Weighted cluster bounds for the Kondo lattice model on the chain at n = 5/8

Spin-½ electrons move on an infinite one-dimensional lattice. Each site i also has a localized spin ½, labelled i′. The bonds are j–(j+1). Each site has two bonds.

  H = −Σ_bonds t T_ij + Σ_sites J_K S_i·S_i′,

with T_ij = Σ_σ (c†_iσ c_jσ + h.c.), n_i = n_i↑ + n_i↓ and S_i the spin at i. Here t = 1 and J_K = −4. There are n = 5/8 electrons per site, and e is the ground-state energy per site. How well do clusters of 2 to 5 sites, and stars, bound e from below?

Bounds are rounded outwards (lower ones down, upper ones up), and levels are rounded down unless marked “about”. Unless stated otherwise, gaps and percentages come from the printed numbers.

Single bonds. Sharing each site's terms equally among its bonds writes H as a sum of two-site operators h.
  1 per cell: h = −T_12 − 2(S_1·S_1′ + S_2·S_2′). With N = 0 to 4 electrons the lowest levels are 0, −1.5, 0.5 − 0.5√33 ≥ −2.3723, −1.5 and 0.
A bond holds N = 5/4 on average, and the cheapest mixture has N = 1 and 2, with weights 3/4 and 1/4, so e ≥ 3/4 × (−1.5) + 1/4 × (−2.3723) ≥ −1.7181.

Stars. Give each site its own terms, with μ = −1, and half of each of its bonds. Its neighbours then enter through a single orbital 2, with hopping ½√(Σt²).
  Σt² = 2 × 1², so h = −√0.5 T_12 − 4 S_1·S_1′ + n_1, with lowest levels 0, −0.5√2 ≥ −0.7072, −1.0369, 1 − 0.5√6 ≥ −0.2248 and 2 for N = 0 to 4.
So e ≥ −1.0369 − 1 × 0.625 = −1.6619.

Upper bounds come from trial states. Uncorrelated sites, filled at random so as to minimize just the on-site terms, have energy −0.625. A Fermi sea among frozen local spins (hardly any net spin) gives e ≤ −1.3240. Matrix-product states of bond dimension 16, 40 and 100 give e ≤ −1.3877, −1.3952 and −1.3962. A gap is the distance from a lower bound to −1.3962, relative to the energy −0.625 + 1.3962 = 0.7712 gained over the uncorrelated sites.

Anderson's clusters. Averaging a ground state over the lattice's symmetries keeps its energy and gives equivalent terms equal means. So if a cluster operator h has the same total coefficient, for each type of term, as one cell of H − μ Σ n_i, then e − 0.625μ = ⟨h⟩, which is at least the lowest level λ of h over all sectors of particle number and Sᶻ. Each bound has its own best μ, and a cluster's means refer to a mixture of the lowest states of h with the right density. The table gives the lower bound on e when each total is shared equally, and when the shares are optimized.
row | sites | bonds | largest sector | equal weights | optimized | gap | seconds
(a) | 0 1 2 | 2 | 56 | −1.6225 | −1.5697 | 22% | <0.1
(b) | 0 1 2 3 | 3 | 346 | −1.5259 | −1.4770 | 10% | 0.3
(c) | 0 1 2 3 4 | 4 | 2252 | −1.5104 | −1.4496 | 6.9% | 2
Optimized, (b) with 4 sites beats every equal-weight row.

Number the sites as listed, from 1. Row (a) has bonds 12 23. Its optimized weights, at μ = −1.89, round to
  h = −(T_12 + T_23)/2 − 1.39(S_1·S_1′ + S_3·S_3′)/2 − 2.61 S_2·S_2′ + 0.84(n_1 + n_3)/2 + 1.05 n_2.
With 0, 1, 2, … electrons the lowest levels are about 0.00, −0.389, −0.388, −0.09, 0.49, 1.73, 3.78. The proved minimum gives e ≥ −0.3893 − 1.89 × 0.625 ≥ −1.5706. A separate certificate, not shown, has less rounded coefficients, and its own minimum over all particle numbers gives −1.5697.

Row (b) has bonds 12 23 34. Its optimized weights, at μ = −1.34, round to
  h = −0.53(T_12 + T_34)/2 − 0.47 T_23 − 0.52(S_1·S_1′ + S_4·S_4′)/2 − 3.48(S_2·S_2′ + S_3·S_3′)/2 + 0.21(n_1 + n_4)/2 + 1.13(n_2 + n_3)/2.
The levels are about 0.00, −0.48, −0.639, −0.640, −0.604, −0.30, 0.06, 1.16, 2.68. The proved minimum gives e ≥ −0.6402 − 1.34 × 0.625 = −1.4777. A separate certificate with less rounded coefficients gives −1.4770.

Row (c) has bonds 12 23 34 45. In its certificate, at μ = −1.37, h is the sum over rows of the coefficient times the average of the operators.
operators | equal share | mean at equal shares (uncertified) | optimized coefficient, rounded
T_ij, total −1:
  T_12, T_45 | 1/2 | 1.08 | −0.31
  T_23, T_34 | 1/2 | 1.00 | −0.69
S_i·S_i′, total −4:
  S_1·S_1′, S_5·S_5′ | 2/5 | 0.11 | −0.15
  S_2·S_2′, S_4·S_4′ | 2/5 | 0.12 | −2.17
  S_3·S_3′ | 1/5 | 0.12 | −1.68
n_i, total 1.37:
  n_1, n_5 | 2/5 | 0.50 | 0.12
  n_2, n_4 | 2/5 | 0.72 | 0.72
  n_3 | 1/5 | 0.70 | 0.53
The levels are about 0.00, −0.42, −0.568, −0.593, −0.595, −0.52, −0.39, −0.10, 0.53, 1.43, 2.74. The proved minimum gives e ≥ −0.5947 − 1.37 × 0.625 ≥ −1.4510. A separate certificate with less rounded coefficients gives −1.4496. Equal weights let ⟨n_2⟩ exceed ⟨n_1⟩ by 0.22, and the optimum brings both to about 0.63.

Reweighting (c) gains 0.0608, or 53% of its gap at equal weights. By the unrounded bounds of separate runs, reweighting only n_i gives 23% of that gain, only T_ij gives 2% and only S_i·S_i′ gives 1%. Reweighting all but n_i gives 5%, all but T_ij gives 47% and all but S_i·S_i′ gives 46%.

The gap 0.0534 of (c) splits among the terms of H by the difference of their uncertified means:
term | coefficient per site | mean in the bound | in the best trial state | part of the gap
T_ij | −1 | 0.965 | 0.916 | 0.049
S_i·S_i′ | −4 | 0.121 | 0.120 | 0.004

Result: −1.4496 ≤ e ≤ −1.3962, a gap of 6.9%. The lower bound comes from the separate certificate for row (c). The best mean-field energy found, −1.3240, is too high by 0.0722 to 0.1256.